Bounds from closed walks for the Hubbard model on the diamond lattice at n = 1

Spin-½ electrons move on an infinite three-dimensional lattice with sites A and B in each cell. Each cell's bonds, with the far end's cell offset in brackets, are A–B, B–A(1,0,0), B–A(0,1,0), B–A(0,0,1). Each site has four bonds.

  H = −Σ_bonds t T_ij + Σ_sites U d_i,

with T_ij = Σ_σ (c†_iσ c_jσ + h.c.), n_i = n_i↑ + n_i↓ and d_i = n_i↑ n_i↓. Here t = 1 and U = 1. There is n = 1 electron per site, and e is the ground-state energy per site. What do closed walks prove about e and ⟨d⟩?

Bounds are rounded outwards (lower ones down, upper ones up). Gaps come from the printed bounds, as does the percentage after “at least”, which is rounded down.

The Langer–Mattis bound. The lattice is bipartite, with A on one side and B on the other, so averaging over particle–hole conjugation makes every ⟨n_iσ⟩ = ½. Then b_iσ = (2n_i,−σ − 1)c_iσ has {b, b†} = 1 and ⟨{c, b†}⟩ = 0, so c and b obey Pauli's principle as two orbitals would. Since d = (c†b + b†c)/4 + n_σ/2, H is quadratic in them apart from U/4 per site, and a level ε of the hopping matrix gives the block [[ε, 0.125], [0.125, 0]] for each spin. Filling the negative levels gives
  e ≥ 0.25 − avg √(ε² + 0.0625),
where avg is the mean over that matrix's spectrum. The Fermi sea in a staggered magnetic field ±Δ has ⟨d_i⟩ = ¼ − m_i², m_i being its staggered shift of ⟨n_i↑⟩. With |U|m² ≥ 2Δm − Δ²/|U|,
  e ≤ 0.25 + Δ² − avg √(ε² + Δ²).

At wave vector k the levels solve ε² − 4 − 2 cos k₁ − 2 cos k₂ − 2 cos k₃ − 2 cos(k₁ − k₃) − 2 cos(k₁ − k₂) − 2 cos(k₂ − k₃) = 0. Let w count the walks of j steps to each site. Then Σw², averaged over the start, is M_2j = avg ε^2j.
  From A (and likewise B), by j:
    1: 1 on B(−1,0,0), B(0,−1,0), B(0,0,−1), B. Σw² = 4.
    2: 4 on A; 1 on A(−1,0,0), A(−1,0,1), A(−1,1,0), A(0,−1,0), A(0,−1,1), A(0,0,−1), A(0,0,1), A(0,1,−1), A(0,1,0), A(1,−1,0), A(1,0,−1), A(1,0,0). Σw² = 28.
    3: 7 on 4 sites; 2 on 12 sites; 1 on 12 sites. Σw² = 256.
    4: 28 on A; 12 on 12 sites; 4 on 6 sites; 2 on 24 sites; 1 on 12 sites. Σw² = 2716.
    5: 64 on 4 sites; 30 on 12 sites; 17 on 12 sites; 6 on 16 sites; 3 on 24 sites; 2 on 12 sites; 1 on 12 sites. Σw² = 31504.
    6: 256 on A; 141 on 12 sites; 72 on 6 sites; 42 on 24 sites; 24 on 12 sites; 9 on 24 sites; 6 on 8 sites; 3 on 48 sites; 1 on 12 sites. Σw² = 387136.
So M_2 = 4, M_4 = 28, M_6 = 256, M_8 = 2716, M_10 = 31504 and M_12 = 387136.

In x = ε², the square root has negative even derivatives and positive odd ones. So Gauss's quadrature overestimates its mean, and Radau's, with an extra node at x = 0, underestimates it.
  One Gauss node, at M_2: e ≥ 0.25 − √(4 + 0.0625) ≥ −1.7656.
  One Radau node, at M_4/M_2 = 7 with weight M_2²/M_4 = 4/7, and Δ = 0.24: 0.25 + 0.0576 − (3/7) × 0.24 − (4/7)√(7 + 0.0576) gives e ≤ −1.3133.
More nodes are zeros of the orthogonal polynomials P_(j+1) = εP_j − a_j P_(j−1), with a_j = 4, 3, 5, 3.4, 371/85, 23635/6307. Each sum is of weight × square root, and its bound is certified from unrounded values.
  Gauss, to M_6: x² − 12x + 20 = 0 at 2.00000 and 10.00000; 0.75000 × 1.43614 + 0.25000 × 3.17214 ≈ 1.87014, so e ≥ −1.6202.
  Radau, to M_8, Δ = 0.14: 5x² − 77x + 219 = 0 at 3.76427 and 11.63573; 0.23288 × 0.14000 + 0.62581 × 1.94522 + 0.14131 × 3.41399 ≈ 1.73237, so e ≤ −1.4627.
  Gauss, to M_10: 17x³ − 336x² + 1635x − 1484 = 0 at 1.174113, 5.823479 and 12.767114; 0.519232 × 1.112031 + 0.395709 × 2.426104 + 0.085059 × 3.581845 ≈ 1.842101, so e ≥ −1.5922.
  Radau, to M_12, Δ = 0.1: 371x³ − 8723x² + 57092x − 93281 = 0 at 2.46478, 7.56767 and 13.47969; 0.15203 × 0.10000 + 0.53929 × 1.57314 + 0.25206 × 2.75276 + 0.05662 × 3.67283 ≈ 1.76540, so e ≤ −1.5054.
Walks of 16 steps give −1.5825 ≤ e ≤ −1.5235, and of 24 steps give −1.5767 ≤ e ≤ −1.5379, and of 32 steps give −1.5750 ≤ e ≤ −1.5432, in <0.1 s. By Radau's rule the lower formula is at most −1.5728.

Anderson's bound instead spreads one cell of H − μN over equivalent terms of an operator h on the sites A000 B000 A001 B001 A010 A100, numbered from 1, and takes its lowest level over all particle numbers. Sites are named by position, so B100 is site B of cell (1,0,0). The best weights, at μ = 0.5, round to
  h = −3(T_12 + T_25 + T_26)/3 − T_23 + 2 d_2 − n_2.
With 0, 1, 2, … electrons the lowest levels are about 0.00, −2.56, −4.531, −4.531, −4.531, −4.531, −4.531, −4.531, −4.531, −4.531, −4.531, −2.56, 0.00. The proved minimum gives e ≥ [−4.5312 + 0.5 × 2]/2 = −1.7656.
Below, U varies, and the best bounds' gap is relative to |upper bound|.
U | Langer–Mattis | cluster | upper bound | gap
0.25 | −1.7404 | −1.9385 | −1.7301 | 0.60%
0.5 | −1.6824 | −1.8790 | −1.6678 | 0.88%
1 | −1.5750 | −1.7656 | −1.5432 | 2.1%
2 | −1.3905 | −1.5616 | −1.2949 | 7.4%
4 | −1.1114 | −1.2361 | −0.8645 | 29%
The cluster is better in no row. At large U the two formulas tend to −8/|U| and −4/|U|.

At U = 1, a Hartree–Fock state with no appreciable local spins and about equal densities on all sites improves the upper bound to −1.5477, so at least 14% of the gap between the two 32-step bounds lies on the upper side. Thus −1.5750 ≤ e ≤ −1.5477. The lower bound comes from walks of 32 steps, by a separate certificate that is not shown. Since e is concave in U with slope ⟨d⟩, the chord to U = 2 gives ⟨d⟩ ≥ (−1.3905 + 1.5477)/1 ≥ 0.157, and that to U = 0 gives ⟨d⟩ ≤ (−1.5477 + 1.8014)/1 ≤ 0.254, no better than the obvious ¼. The bound −1.8014 at U = 0 is from the same Gauss rule. Uncertified, the 32-step lower bound's slope is 0.204, and the best trial state has 0.250.